Testing six moments of three qubits

X, Y, Z are Pauli matrices. Does any state have these means?
  (a) ⟨Z₃⟩ = −0.4, ⟨X₁Z₂⟩ = 0.1, ⟨Y₂Y₃⟩ = −0.4, ⟨Z₁Z₃⟩ = −0.7, ⟨X₁X₂X₃⟩ = −0.7, ⟨Z₁Y₂Y₃⟩ = −0.5
  (b) ⟨Z₃⟩ = −0.1, ⟨X₁Z₂⟩ = 0, ⟨Y₂Y₃⟩ = −0.5, ⟨Z₁Z₃⟩ = −0.9, ⟨X₁X₂X₃⟩ = 0.6, ⟨Z₁Y₂Y₃⟩ = −0.1
  (c) ⟨Z₃⟩ = 0.8, ⟨X₁Z₂⟩ = −0.4, ⟨Y₂Y₃⟩ = −0.2, ⟨Z₁Z₃⟩ = −0.8, ⟨X₁X₂X₃⟩ = −0.4, ⟨Z₁Y₂Y₃⟩ = −0.2
  (d) ⟨Z₃⟩ = 0.3, ⟨X₁Z₂⟩ = −0.6, ⟨Y₂Y₃⟩ = 0.2, ⟨Z₁Z₃⟩ = −0.6, ⟨X₁X₂X₃⟩ = 0.1, ⟨Z₁Y₂Y₃⟩ = −0.7

(a) For A = x₁ + x₂·X₁Z₂ + x₃·iY₂X₃ + x₄·Z₁Z₃ + x₅·Y₂Y₃ with real x, every state has ⟨A†A⟩ = xᵀMx ≥ 0. Here Mᵢⱼ is the real part of ⟨Oᵢ†Oⱼ⟩, for the operators O in A:
  M₁₁ = 1; M₁₂ = ⟨X₁Z₂⟩; M₁₃ = 0; M₁₄ = ⟨Z₁Z₃⟩; M₁₅ = ⟨Y₂Y₃⟩
  M₂₂ = 1; M₂₃ = ⟨X₁X₂X₃⟩; M₂₄ = 0; M₂₅ = 0
  M₃₃ = 1; M₃₄ = −⟨Z₁Y₂Y₃⟩; M₃₅ = ⟨Z₃⟩
  M₄₄ = 1; M₄₅ = 0
  M₅₅ = 1
With the given numbers, M = [[1, 0.1, 0, −0.7, −0.4], [0.1, 1, −0.7, 0, 0], [0, −0.7, 1, 0.5, −0.4], [−0.7, 0, 0.5, 1, 0], [−0.4, 0, −0.4, 0, 1]]. No principal 2 × 2 minor is negative. Completing squares,
  10xᵀMx = (2/5)(−2x₁ − 2x₃ + 5x₅)² + (1/10)(x₁ + 10x₂ − 7x₃)² + (1/10)(−7x₁ + 5x₃ + 10x₄)² + (1/25)(13x₁ + 5x₃)² − (84/25)x₁².

The squared forms are independent, so a negative coefficient makes xᵀMx negative for some x, and no state has these means. For example, A = 2 − 2X₁Z₂ − 3iY₂X₃ + 3Z₁Z₃ demands 26 − 8⟨X₁Z₂⟩ + 12⟨Z₁Z₃⟩ + 12⟨X₁X₂X₃⟩ + 18⟨Z₁Y₂Y₃⟩ ≥ 0, but 26 − 8·0.1 + 12·(−0.7) + 12·(−0.7) + 18·(−0.5) = −0.6.

(b) With the given numbers, M = [[1, 0, 0, −0.9, −0.5], [0, 1, 0.6, 0, 0], [0, 0.6, 1, 0.1, −0.1], [−0.9, 0, 0.1, 1, 0], [−0.5, 0, −0.1, 0, 1]]. Completing squares,
  10xᵀMx = (2/5)(5x₂ + 3x₃)² + (1/10)(10x₁ − 9x₄ − 5x₅)² + (1/30)(−2x₃ − 9x₄ + 15x₅)² + (2/705)(47x₃ + 3x₄)² − (194/235)x₄².

No state has these means: A = 2 + 2Z₁Z₃ + Y₂Y₃ demands 9 + 8⟨Z₁Z₃⟩ + 4⟨Y₂Y₃⟩ ≥ 0, but 9 + 8·(−0.9) + 4·(−0.5) = −0.2.

(c) With the given numbers, M = [[1, −0.4, 0, −0.8, −0.2], [−0.4, 1, −0.4, 0, 0], [0, −0.4, 1, 0.2, 0.8], [−0.8, 0, 0.2, 1, 0], [−0.2, 0, 0.8, 0, 1]]. Completing squares,
  5xᵀMx = (1/5)(−2x₁ + 5x₂ − 2x₃)² + (1/5)(−4x₁ + x₃ + 5x₄)² + (x₁ − x₅)² + 4(x₃ + x₅)².

No square has a negative coefficient, which proves nothing by itself. But the means are those of |↑↑↓⟩ − |↑↓↑⟩ − 2|↓↑↑⟩ − 2|↓↓↑⟩ (with Z = 1 on ↑), of squared norm 10.

(d) With the given numbers, M = [[1, −0.6, 0, −0.6, 0.2], [−0.6, 1, 0.1, 0, 0], [0, 0.1, 1, 0.7, 0.3], [−0.6, 0, 0.7, 1, 0], [0.2, 0, 0.3, 0, 1]]. Completing squares,
  10xᵀMx = (1/10)(−6x₁ + 10x₂ + x₃)² + (1/10)(−6x₁ + 7x₃ + 10x₄)² + (2/35)(7x₁ + 12x₃ + 5x₅)² + (3/140)(−x₃ + 20x₅)² − (13/4)x₃².

No state has these means: A = 2 + X₁Z₂ − iY₂X₃ + 2Z₁Z₃ demands 10 + 4⟨X₁Z₂⟩ + 8⟨Z₁Z₃⟩ − 2⟨X₁X₂X₃⟩ + 4⟨Z₁Y₂Y₃⟩ ≥ 0, but 10 + 4·(−0.6) + 8·(−0.6) − 2·0.1 + 4·(−0.7) = −0.2.